Free energy of the spin-½ XYZ model on the pyrochlore lattice with two types of bond at T = 8

The infinite pyrochlore lattice has sites A, B, C and D in each cell (x,y,z). With a bare letter meaning cell 0, the bonds of type 1 are the translates of A–B, A–C, A–D, B–C, B–D and C–D; those of type 2 are the translates of A–B(−1,0,0), A–C(0,−1,0), A–D(0,0,−1), B–C(1,−1,0), B–D(1,0,−1) and C–D(0,1,−1). Each site has Pauli matrices X, Y, Z, and H is the sum of −XᵢXⱼ − 2 YᵢYⱼ − 4 ZᵢZⱼ over bonds of type 1 and −(1/2) XᵢXⱼ − YᵢYⱼ − 2 ZᵢZⱼ over bonds of type 2. Bound f = −T ln tr e^(−H/T) per site.

Bounds are rounded outwards (lower ones down, upper ones up). Gaps and their scale Δ come from the printed numbers, and Δ is rounded up.

Cover the lattice with copies of a tile of N sites. The product of their Gibbs states gives Nf ≤ −T ln tr e^(−H_tile/T) + ⟨cut bonds⟩ (Gibbs–Bogoliubov). For a lower bound, put bonds related by H's symmetries in one class, and divide each coupling in the tile by the share of its class that the tiles keep. H is then the mean of that tiling's symmetric images, and as f is concave in H, Nf is at least the scaled tile's free energy.

The tile 1 = A, 2 = B, 3 = C, 4 = D has these levels.
even number of ↓: −14 − 4√7, −24, −14 + 4√7, 8 (×3), 14 (×2)
odd number of ↓: −12, −6, 2 (×3), 4 (×3)
The trace is e^(3.07) + e^(3) + e^(3/2) + e^(3/4) + e^(0.43) + … ≈ 55.428, and the cut bonds average zero, so f ≤ −8.0301. It lacks a class of bond, and so gives no lower bound.

These are the bounds from the tiles found to keep the most squared coupling, with times that leave out that search.
N | bonds kept | f ≥ | f ≤ | time
4 | 6 of 12 | – | −8.0301 | 0.01 s
8 | 13 of 24 | −10.4077 | −8.0628 | 0.05 s

Now order the sites by z, then y, then x, then letter. Give each a shield, a few earlier sites, and let h be its bonds to earlier sites. By strong subadditivity, f is at least the mean over sites of ⟨h⟩ − T[S(site and shield) − S(shield)]. Each term alone is at least −T ln λmax(R), where R is e^(−h/T) traced over the site.
A has the earlier neighbours B(−1,0,0), C(0,−1,0), D(0,0,−1), and R has eigenvalues 2.079 (×4), 2.182 (×2), 2.639 (×2). Its shield then grows by D(0,1,−1), C(1,−1,0).
B has the earlier neighbours A, C(1,−1,0), D(1,0,−1), and R has eigenvalues 2.070 (×2), 2.311 (×2), 2.408 (×2), 3.178 (×2). Its shield then grows by D(0,1,−1), D(1,1,−1).
C has the earlier neighbours B, A, D(0,1,−1), and R has eigenvalues 2.079 (×2), 2.315 (×2), 2.737 (×2), 3.916 (×2). Its shield then grows by D(0,2,−1), D(−1,2,−1).
D has the earlier neighbours C, B, A, and R has eigenvalues 2.311 (×4), 2.710 (×2), 4.892 (×2). Its shield then grows by D(−1,0,0), D(1,−1,0).
So −2 ln(2.639 × 3.178 × 3.916 × 4.892) gives f ≥ −10.16. The Markov entropy decomposition instead minimizes that mean over density matrices that agree wherever their images under H's symmetries overlap, with shields grown to k sites. Its gap to the best tiling's f ≤ −8.0628 is given relative to Δ = 3.74, the most that the best lower bound lets f lie below −T ln 2.
k | unknown averages | f ≥ | gap/Δ | time
3 | 51 | −9.4093 | 36% | 0.3 s
4 | 387 | −9.3164 | 34% | 2 s
5 | 1533 | −9.2798 | 33% | 18 s

These are some uncertified averages in the density matrices that attain those bounds, with a dash where none of them holds the sites.
average | k = 3 | k = 4 | k = 5
⟨XX⟩ on A, B | −0.025 | −0.026 | −0.026
⟨YY⟩ on A, B | 0.102 | 0.087 | 0.074
⟨ZZ⟩ on A, B | 0.832 | 0.863 | 0.878
⟨XX⟩ on A, B(−1,0,0) | −0.005 | −0.005 | −0.006
⟨YY⟩ on A, B(−1,0,0) | 0.066 | 0.046 | 0.045
⟨ZZ⟩ on A, B(−1,0,0) | 0.789 | 0.812 | 0.818
⟨ZZ⟩ on A, D(0,1,−1) | 0.874 | 0.845 | 0.837
⟨ZZ⟩ on B(−1,0,0), D(0,1,−1) | – | 0.937 | 0.874
⟨ZZ⟩ on C(0,−1,0), D(0,1,−1) | – | 0.868 | 0.863

With translations as the only lattice symmetry, k = 3 gives −9.6971. For comparison, the high-temperature series −T ln 2 − (315/16)T⁻¹ − (549/8)T⁻² + (3899/128)T⁻³ is no bound. It is set beside the bounds on f here.
T | k = 3 ≥ | tiles ≤ | series
32 | −22.954 | −22.741 | −22.862
16 | −12.829 | −12.305 | −12.581
8 | −9.410 | −8.062 | −9.019
4 | −9.058 | −6.861 | −11.508
2 | −9.065 | −6.529 | −24.579